Is there a gap in a qubit chain with the moves 001 ↔ 010, 011 ↔ 100 and 110 ↔ 111?

Each site of an infinite chain has the states |0⟩, |1⟩, and H = Σhᵢ, where hᵢ acts on 3 consecutive sites as P₁ + P₂ + P₃ + 2P₄, with orthogonal projectors on
P₁: |001⟩ − 2|010⟩
P₂: |011⟩ − 2|100⟩
P₃: |110⟩ − |111⟩
P₄: |101⟩
Bound Δ, the infimum of the positive spectrum over all finite defects and domain walls between zero-energy states.

All bounds are rounded outwards (lower ones down, upper ones up). The percentage width comes from the printed bounds, as does the percentage after “at least”, which is rounded down.

Up to period 3, the repeating pattern on which no term acts is 0.

Upper bounds. H maps a finite defect in such patterns only to other shapes and positions of it, and any positive level among these is at least Δ (z is the Bloch phase per step, tried at ±1). A search of hundreds of defects for low levels gave this example:
- …000 1 000… reaches more than 1000 shapes. Keeping 3, 10, 40, 200, 1000 of them, always adding the narrowest neighbour (widths up to 3, 5, 7, 9, 11), and minimizing ⟨H²⟩/⟨H⟩, which ignores zero modes, gives Δ ≤ 0.890, 0.754, 0.7312, 0.7291, 0.7290, the last at z = 1.

On 4 sites, h₁+h₂ splits the strings on which it acts into connected classes:
0001 0010 0011 0100 0101: [[1,−2,0,0,0], [−2,5,0,−2,0], [0,0,2,−2,−2], [0,−2,−2,8,0], [0,0,−2,0,14]]/5, characteristic polynomial 625x⁵ − 3750x⁴ + 7225x³ − 4900x² + 804x − 8, eigenvalues 0.0106, 0.220, 1.00, 1.90, …
0110 0111 1000 1001 1010: [[7,−5,−4,0,0], [−5,7,0,−4,0], [−4,0,8,0,0], [0,−4,0,10,−4], [0,0,0,−4,28]]/10, characteristic polynomial 125x⁵ − 750x⁴ + 1505x³ − 1220x² + 342x − 4, eigenvalues 0.0122, 0.594, 1.05, 1.46, …
1011 1100 1101 1110 1111: [[22,−4,0,0,0], [−4,13,0,−5,0], [0,0,25,0,−5], [0,−5,0,10,−5], [0,0,−5,−5,10]]/10, characteristic polynomial (x − 1)(20x⁴ − 140x³ + 334x² − 298x + 63), eigenvalues 0.300, 1, 1.65, 2.38, …

On 5 sites, h₁+h₂+h₃ has these classes:
the 21 strings connected to 00001: eigenvalues 0.0121, 0.191, 0.253, 0.299, …
the 10 strings connected to 10110: eigenvalues 0.577, 1.00, 1.21, 1.64, …

A short certificate, checked exactly, is M = 0.55{h₁,h₂} + 0.38{h₂,h₃} + 0.07{h₃,h₄} + 0.48{h₁,h₃} + 0.52{h₂,h₄} + {h₁,h₄} + ΣᵢΣ_P aᵢ(P) g(P) Pᵢ ≥ 0, where h = Σg(P) P:
projector | g | a₁, a₂, a₃, a₄ | g − Σa
P₁ | 1 | −0.1, 0.52, 0.1, 0.04 | 0.44
P₂ | 1 | 0.21, −0.02, 0.27, 0.1 | 0.44
P₃ | 1 | −0.1, 0.45, 0.3, −0.09 | 0.44
P₄ | 2 | −0.11, 0.6, 0.8, 0.27 | 0.44
The anticommutators have total weight 1 at each distance up to 3, as in H², and farther terms commute and have products ≥ 0. So the translates of M add up to at most H² − 0.44H, and Δ ≥ 0.44.

Lower bounds. Let εₘ be the least nonzero level of m consecutive terms with open ends. Terms more than 2 apart commute, so their products are ≥ 0, and ‖h‖ ≤ 2. Squaring the block and adding its translates, as Knabe did, then gives Δ ≥ (mεₘ − 2² × 2)/(m − 2), which no length below makes positive. More flexibly, a semidefinite program makes Σᵢⱼhᵢhⱼ/(m − |i − j|) − γΣhᵢ/m + Y⊗1 − 1⊗Y ≥ 0 on the block, where Y acts on the excited states of m − 1 terms, within each class of strings that they connect. Over all translates Y cancels and only distant products are missing, so H² ≥ γH and Δ ≥ γ.
m | largest matrix | εₘ ≥ | in the class of | unknowns in Y | γ | seconds
3 | 21 | 0.0120 | 00001 | 45 | 0.309 | 0.03
4 | 63 | 0.0122 | 000001 | 286 | 0.707 | 0.1
5 | 127 | 0.0122 | 0000001 | 2016 | 0.7242 | 3
6 | 255 | 0.0122 | 00000001 | 8128 | 0.7277 | 102

What mattered at m = 4. Each version of that inequality is limited by a worst block state (uncertified), whose products at distance 0, 1, … add up to about the best γ, in units of its energy. With Y = 0 it has 1, 22, 47, 30% of its energy on successive terms, whereas Y forces equal shares.
version | % of its energy in the leading parts of h | products by distance | γ
Y = 0 | P₁: 57, P₄: 31, P₂: 12, the rest: <1 | 1.311, −1.520, −0.174, 0.006 | none
no products beyond distance 2 | P₂: 53, P₄: 25, P₁: 13, P₃: 9 | 1.250, −0.491, −0.354 | 0.404
full | P₂: 65, P₁: 21, P₃: 7, P₄: 7 | 1.070, −0.040, −0.477, 0.154 | 0.707

So 0.7277 ≤ Δ ≤ 0.7290, a width of 0.18% of the upper bound. The level ε₆ ≤ 0.0123, with ≈0, <1, 1, 7, 57, 35% of its energy on successive terms, lies at least 98% below Δ: the ends put it inside the bulk gap.